Bottom of the lowest band, from local energies, in an orthorhombic lattice with space group Pmna

A particle in the infinite continuum has H = −∇² + V, where

V = −0.8 C₁ − 1.5 C₂ + 0.8 C₃
C₁ = cos y
C₂ = sin y sin z
C₃ = cos x cos y cos z

The coordinates are the phases bᵢ·r of the cell's reciprocal basis, so ∇² = ∂x² + 1.5∂y² + 2∂z², with energies in units of ħ²b₁²/2m. Reciprocal vectors G = (h, j, l) have integer entries, and |G|² = h² + 1.5j² + 2l². Bound the least energy E₀, which is measured from V's mean.

Bounds are rounded outwards (lower ones down, upper ones up). Percentages come from the printed numbers.

Term by term V ≥ −(0.8×1 + 1.5×1 + 0.8×1) = −3.1, and subdividing the cell proves V ≥ v = −1.78. To improve on E₀ ≥ −1.78, write H = (∇ + ∇S)†·(∇ + ∇S) + ε, with S real and periodic. Here ε = V + ∇²S − |∇S|² is the local energy of exp(−S). The first term is nonnegative and annihilates exp(−S), so min ε ≤ E₀ ≤ max ε (Barta).

Build S from C₁, C₂ and C₃. Each symmetrized wave C below has −∇²C = tC, so its coefficient in ∇Cᵢ·∇Cⱼ is that in CᵢCⱼ times (tᵢ + tⱼ − t)/2.

wave | t | size at most
C₁ | 1.5 | 1
C₂ | 3.5 | 1
C₃ | 4.5 | 1
C₄ = cos x cos z | 3 | 1
C₅ = cos 2x | 4 | 1
C₆ = cos 2y | 6 | 1
C₇ = sin 2y sin z | 8 | 1
C₈ = cos 2z | 8 | 1
C₉ = cos x cos 2y cos z | 9 | 1
C₁₀ = cos 2x cos 2y | 10 | 1
C₁₁ = cos 2x cos 2z | 12 | 1
C₁₂ = cos 2y cos 2z | 14 | 1
C₁₃ = cos x sin 2y sin 2z | 15 | 1
C₁₄ = cos 2x cos 2y cos 2z | 18 | 1

C₁² = 1/2 + (1/2) C₆, so |∇C₁|² = 3/4 − (3/4) C₆
C₁C₂ = (1/2) C₇, so ∇C₁·∇C₂ = −(3/4) C₇
C₁C₃ = (1/2) C₄ + (1/2) C₉, so ∇C₁·∇C₃ = (3/4) C₄ − (3/4) C₉
C₂² = 1/4 − (1/4) C₆ − (1/4) C₈ + (1/4) C₁₂, so |∇C₂|² = 7/8 − (1/8) C₆ + (1/8) C₈ − (7/8) C₁₂
C₂C₃ = (1/4) C₁₃, so ∇C₂·∇C₃ = −(7/8) C₁₃
C₃² = 1/8 + (1/8) C₅ + (1/8) C₆ + (1/8) C₈ + (1/8) C₁₀ + (1/8) C₁₁ + (1/8) C₁₂ + (1/8) C₁₄, so |∇C₃|² = 9/16 + (5/16) C₅ + (3/16) C₆ + (1/16) C₈ − (1/16) C₁₀ − (3/16) C₁₁ − (5/16) C₁₂ − (9/16) C₁₄

For S = s₁C₁ + s₂C₂ + s₃C₃, ε has mean −0.75 s₁² − 0.875 s₂² − 0.5625 s₃², and its terms include C₁ times −0.8 − 1.5 s₁, C₂ times −1.5 − 3.5 s₂ and C₃ times 0.8 − 4.5 s₃.

The coefficients −8/15, −3/7 and 8/45 would make ∇²S cancel V. Tuned for a term-by-term estimate, S = −0.11 C₁ − 0.43 C₂ + 0.18 C₃ gives
ε = −0.1890875 − 0.635 C₁ + 0.005 C₂ − 0.01 C₃ + 0.0297 C₄ − 0.010125 C₅ + 0.0261125 C₆ + 0.07095 C₇ − 0.0251375 C₈ − 0.0297 C₉ + 0.002025 C₁₀ + 0.006075 C₁₁ + 0.1719125 C₁₂ − 0.13545 C₁₃ + 0.018225 C₁₄.
The waves add up to at most 1.1755 in size, so E₀ ≥ −1.365.

Tuned for the true minimum, S = −0.27 C₁ − 0.32 C₂ + 0.16 C₃ gives
ε = −0.158675 − 0.395 C₁ − 0.38 C₂ + 0.08 C₃ + 0.0648 C₄ − 0.008 C₅ + 0.062675 C₆ + 0.1296 C₇ − 0.0144 C₈ − 0.0648 C₉ + 0.0016 C₁₀ + 0.0048 C₁₁ + 0.0976 C₁₂ − 0.0896 C₁₃ + 0.0144 C₁₄.
At (0, 0, π/2), ε ≈ −0.600, and subdivision proves −0.615 ≤ ε ≤ 0.55 everywhere.

Since min ε is concave in S, it can be maximized numerically, and then proved by subdivision. The listed waves join S in order of their terms' sizes in the last ε above. The shortfall is measured from the upper end of −0.3502 ≤ E₀ ≤ −0.3501, which Ritz's method and a Schur complement give in 595 fully symmetric functions (the ground state is positive, so it has that symmetry).

waves in S | rounded coefficients of C₁, C₂, C₃ | E₀ ≥ | relative shortfall | time
C₁, C₂ and C₃ | −0.27, −0.33, 0.16 | −0.614 | 75% | 73 ms
+ C₇, C₁₂ | −0.32, −0.36, 0.17 | −0.559 | 60% | 0.2 s
+ C₄, C₉, C₁₃ | −0.35, −0.38, 0.18 | −0.465 | 33% | 0.5 s
+ C₅, C₆, C₈, C₁₀, C₁₁, C₁₄ | −0.42, −0.39, 0.17 | −0.402 | 15% | 0.6 s
+ 14 more from the previous row's ε | −0.47, −0.41, 0.17 | −0.364 | 4.0% | 0.9 s

Add one wave to C₁, C₂ and C₃ and optimize again, for six of the eleven others. C₄ with a rounded coefficient of 0.035 gives E₀ ≥ −0.548 (removing 25% of the shortfall), C₆ with 0.013 gives −0.593 (8.0%), C₉ with −0.013 gives −0.569 (17%) and C₁₂ with 0.0058 gives −0.575 (15%). C₇ and C₁₃ each remove little or nothing.

Second-order perturbation theory gives −0.8²×(1/2)/1.5 − 1.5²×(1/4)/3.5 − 0.8²×(1/8)/4.5 ≈ −0.3918, which is provably too low, by about 12% of |E₀|.